A moment hierarchy for spins 1 on a ring of 18 with second-neighbour bonds

All 18 sites have spin s = 1. H = Σ J Sᵢ·Sⱼ over 36 bonds:
J = 1 on the path 1–2–…–18, 1–3, 1–17, 1–18, 2–4, 2–18, 3–5, 4–6, 5–7, 6–8, 7–9, 8–10, 9–11, 10–12, 11–13, 12–14, 13–15, 14–16, 15–17, 16–18
It has 3.9×10⁸ states and 36 site symmetries. Enclose its ground-state energy E₀.

Bounds are rounded outwards (lower ones down, upper ones up), and μ is rounded up. Gaps and percentages come from the printed bounds.

Luttinger–Tisza. The matrix J has det(x − J) = x³(x + 2)²(x − 4)(x³ − 3x − 1)²(x³ − 9x − 9)². Its lowest eigenvalue is about −2.2267 (2-fold), so J + μ ⪰ 0 for μ = 2.227. Then H + ½Σ μSᵢ² is a sum of squares, and E₀ ≥ −½Σ μ s(s+1) = −½(18×2.227×2) ≥ −40.086. With s² instead, unentangled states have ⟨H⟩ ≥ −20.043.

Or split H into solvable pieces and their symmetry images, and add up the minima. S(A) sums the spins on the sites A:
  0.25 S₁·S(3,17) ≥ −0.25×1×(2 + 1) = −0.75 [18 images]
  0.25 S(1,2,3)² ≥ 0 [18 images]
Pairs in several pieces get their full J: 2×0.5 = 1 on 1–2; 0.5 + 2×0.25 = 1 on 1–3 (and pairs equivalent by symmetry). Subtract the squares' s(s+1) terms, 13.5×2 = 27. So E₀ ≥ −18×0.75 − 27 = −40.5. Luttinger–Tisza's optimum would make 0.25 S₁·S(3,17) ≈ −0.94, below its minimum.

Singlets on 1–3, 2–4, 5–7, 6–8, 9–11, 10–12, 13–15, 14–16, 17–18 give E₀ ≤ −9×2 = −18.

Matrix-product states of spin 0 keeping 10, 30, 100 and 300 multiplets (11 s) certify E₀ ≤ −26.736, −27.443, −27.576 and −27.582. From below, minimize ⟨H⟩ over moments that obey ⟨O†O⟩ ≥ 0 for O in a growing span of operators, and two commutator conditions that any ground state meets. Quadratics are Sᵢ·Sⱼ, Sᵢ×Sⱼ and the symmetric traceless tensors SᵢᵃSⱼᵇ (also with i = j). Gaps are relative to the best trial energy, −27.582:
  the identity and the 18 spins, which is Luttinger–Tisza with the best μ (9 moments, <0.1 s): E₀ ≥ −40.081, gap 45%
  + quadratics on the 36 bonds (103 moments, 0.1 s): E₀ ≥ −29.092, gap 5.5%
  + quadratics on 72 pairs within distance 2 (247 moments, 0.3 s): E₀ ≥ −28.858, gap 4.6%
  + quadratics on all 153 pairs (398 moments, 1 s): E₀ ≥ −28.688, gap 4.0%
  + ⟨[H, Sᵢ·Sⱼ×Sₖ]⟩ = 0 (398 moments, 0.8 s): E₀ ≥ −28.665, gap 3.9%
  + ⟨[O†, [H, O]]⟩ ≥ 0 (398 moments, 3 s): E₀ ≥ −28.479, gap 3.3%
  + Sᵢ(Sⱼ·Sₖ) and Sᵢ·Sⱼ×Sₖ on connected sites (1630 moments, 9 s): E₀ ≥ −27.945, gap 1.3%
So −1.5525 ≤ E₀/18 ≤ −1.5323. Entanglement gains at least −20.043 + 27.582 = 7.539, and the enclosure's width, 0.363, is 4.8% of that.

The quadratics gain 11.393 in reaching −28.688. That bound falls to −29.623 (8% of the gain lost) without Sᵢ·Sⱼ, falls to −33.902 (46% of the gain lost) without Sᵢ×Sⱼ and falls to −28.704 (under 1% of the gain lost) without the tensors.

Uncertified mean ⟨Sᵢ·Sⱼ⟩ in the last relaxation (trial state in brackets), for 135 of the 153 pairs:
  distance 1: −0.292 (−0.275) on 18 pairs like 1–2, −1.261 (−1.257) on 18 pairs like 1–3
  distance 2: 0.489 (0.462) on 18 pairs like 1–4, 0.564 (0.566) on 18 pairs like 1–5
  distance 3: −0.560 (−0.536) on 18 pairs like 1–6, −0.293 (−0.304) on 18 pairs like 1–7
  distance 4: 0.545 (0.531) on 18 pairs like 1–8
  distance 5: −0.551 (−0.544) on 9 pairs like 1–10
The pieces' gap of 47% arises as the trial state's unrounded correlations give 0.25 S₁·S(3,17) ≈ −0.63 against −0.75 and 0.25 S(1,2,3)² ≈ 0.60 against 0.

With ⟨H⟩ at most the trial energy, quadratics and commutators certify that in any ground state ⟨Sᵢ·Sⱼ⟩, averaged over the 18 pairs like 1–2, is in [−0.56, −0.175], out of [−2, 1]. Likewise S(S+1) ≤ 5.2, so the total spin is at most 1.